The magnetization curve of the spin-(½, 1) XXZ bond-alternating chain with single-ion anisotropy

Each cell n ∈ ℤ has spins aₙ and bₙ of lengths ½ and 1 (ħ = 1), and

H = H₀ − h Sᶻ_total, with H₀ = Σₙ [aˣₙbˣₙ + aʸₙbʸₙ + 2 [aᶻₙbᶻₙ + (bᶻₙ)²] − (bˣₙaˣₙ₊₁ + bʸₙaʸₙ₊₁) − 2 bᶻₙaᶻₙ₊₁].

Bound M, the ground state's Sᶻ per cell, for h ≥ 0.

Bounds on energies, M and h are rounded outwards (lower ones down, upper ones up). Widths come from the printed bounds.

Let e(h) be the ground-state energy per cell. At h = 2.25, the translates of

K = aˣ₂bˣ₂ + aʸ₂bʸ₂ + 2 aᶻ₂bᶻ₂ − (bˣ₁aˣ₂ + bʸ₁aʸ₂) − 2 bᶻ₁aᶻ₂ + 1.5 (bᶻ₁)² + 0.5 (bᶻ₂)² − 2.25 aᶻ₂ − 0.9 bᶻ₁ − 1.35 bᶻ₂

add up to H. The lowest sectors of K begin at −0.668 for total Sᶻ = −½ (5 states), −1.782 for ½ (5), −1.772 for 3/2 (3) and −1.375 for 5/2 (1). So e(2.25) ≥ −1.782.

Below, L ≤ e comes in the same way from clusters of up to seven spins, with the best added operator that cancels between translates. These are separate certificates, which are not printed, and L(2.25) = −1.7329 improves on the bound from K. A matrix-product state with ⟨H₀⟩ ≤ ε and magnetization m (both rounded safely) gives e ≤ U = ε − hm, rounded up. Reversing all spins shows that M ≥ 0 for h > 0. A ground state at h is a trial state at h′, so (h′ − h)M ≤ U(h) − L(h′), and the best h′ on each side gives the last column. A cluster certificate proves M = 1.5 for h > 2.733.

h | ε | m | U | L | proved M
0 | −0.6866 | 0 | −0.6866 | −0.699 | within ±0.22
0.25 | −0.6372 | 0.3867 | −0.7338 | −0.7394 | 0.13 to 0.50
0.5 | −0.6066 | 0.5 | −0.8566 | −0.8579 | 0.468 to 0.501
0.75 | −0.6066 | 0.5 | −0.9816 | −0.9829 | 0.4948 to 0.5009
1 | −0.6066 | 0.5 | −1.1066 | −1.1079 | 0.4974 to 0.5011
1.25 | −0.6066 | 0.5 | −1.2316 | −1.2329 | 0.4982 to 0.5013
1.5 | −0.6066 | 0.5 | −1.3566 | −1.3579 | 0.4987 to 0.5018
1.75 | −0.6066 | 0.5 | −1.4816 | −1.4829 | 0.4989 to 0.5026
2 | −0.6066 | 0.5 | −1.6066 | −1.6079 | 0.4991 to 0.5052
2.25 | −0.6066 | 0.5 | −1.7316 | −1.7329 | 0.499 to 0.552
2.5 | −0.1241 | 0.6955 | −1.8628 | −1.8694 | 0.51 to 1.05
2.75 | 2 | 1.5 | −2.125 | −2.125 | 1.5

The trial energy −0.6066 − 0.5h exceeds L(0.5) by at most 0.0013 and L(2.25) by at most 0.0013, so 0.5 − 0.0013/(h − 0.5) ≤ M ≤ 0.5 + 0.0013/(2.25 − h) in between. For 0.9375 ≤ h ≤ 1.8125, this keeps M within 0.4970 to 0.5030, where 1/2 is 1/3 of saturation. The trial state at h = 0.5 has, averaged over n, ⟨aᶻₙ⟩ = 0.241, ⟨bᶻₙ⟩ = 0.259, ⟨aˣₙbˣₙ + aʸₙbʸₙ⟩ = −0.575, ⟨aᶻₙbᶻₙ⟩ = −0.116, ⟨bˣₙaˣₙ₊₁ + bʸₙaʸₙ₊₁⟩ = 0.163, ⟨bᶻₙaᶻₙ₊₁⟩ = 0.087 and ⟨(bᶻₙ)²⟩ = 0.269.

At h = 1.5, the rows 0.5 and 2.25 give (−0.8579 + 1.3566)/1 ≤ M ≤ (−1.3566 + 1.7329)/0.75. That interval depends on the cluster (a run of sites in the order a₁, b₁, a₂, …) as follows. The row b₁a₂b₂ beats the −1.782 of K on the same cluster, because K has only simple weights and no other added operator.

best of up to three clusters of each length, by the sum of both L | L(0.5) | L(2.25) | M(1.5) | width, as a part of saturation | time
b₁a₂b₂ | −0.939 | −1.779 | 0.41 to 0.57 | 11% | 0.1 s
b₁…a₃ | −0.904 | −1.779 | 0.45 to 0.57 | 8.0% | 0.08 s
b₁…b₃ | −0.8649 | −1.7393 | 0.491 to 0.511 | 1.3% | 0.2 s
b₁…a₄ | −0.8595 | −1.7342 | 0.4971 to 0.5035 | 0.43% | 0.3 s
first table (up to 7 spins) | −0.8579 | −1.7329 | 0.4987 to 0.5018 | 0.21% | 2 s

The rounded table can't prove an exactly flat plateau, but it limits how wide one can be. A state of magnetization M has ⟨H₀⟩ ≥ L + hM for every row of the first table. To be a ground state it must lie at or below every trial energy, which is possible only between the fields listed here for chosen values of M, and in any case not beyond the saturation bound 2.733.

M | ⟨H₀⟩ ≥ | lowest h | highest h
0 | −0.699 | 0 | (−0.6372 + 0.699)/0.3867 ≤ 0.16
1/2 | −0.6079 | (−0.6079 + 0.6372)/(0.5 − 0.3867) ≥ 0.25 | (−0.1241 + 0.6079)/(0.6955 − 0.5) ≤ 2.48
1 | 0.6306 | (0.6306 + 0.1241)/(1 − 0.6955) ≥ 2.47 | (2 − 0.6306)/(1.5 − 1) ≤ 2.74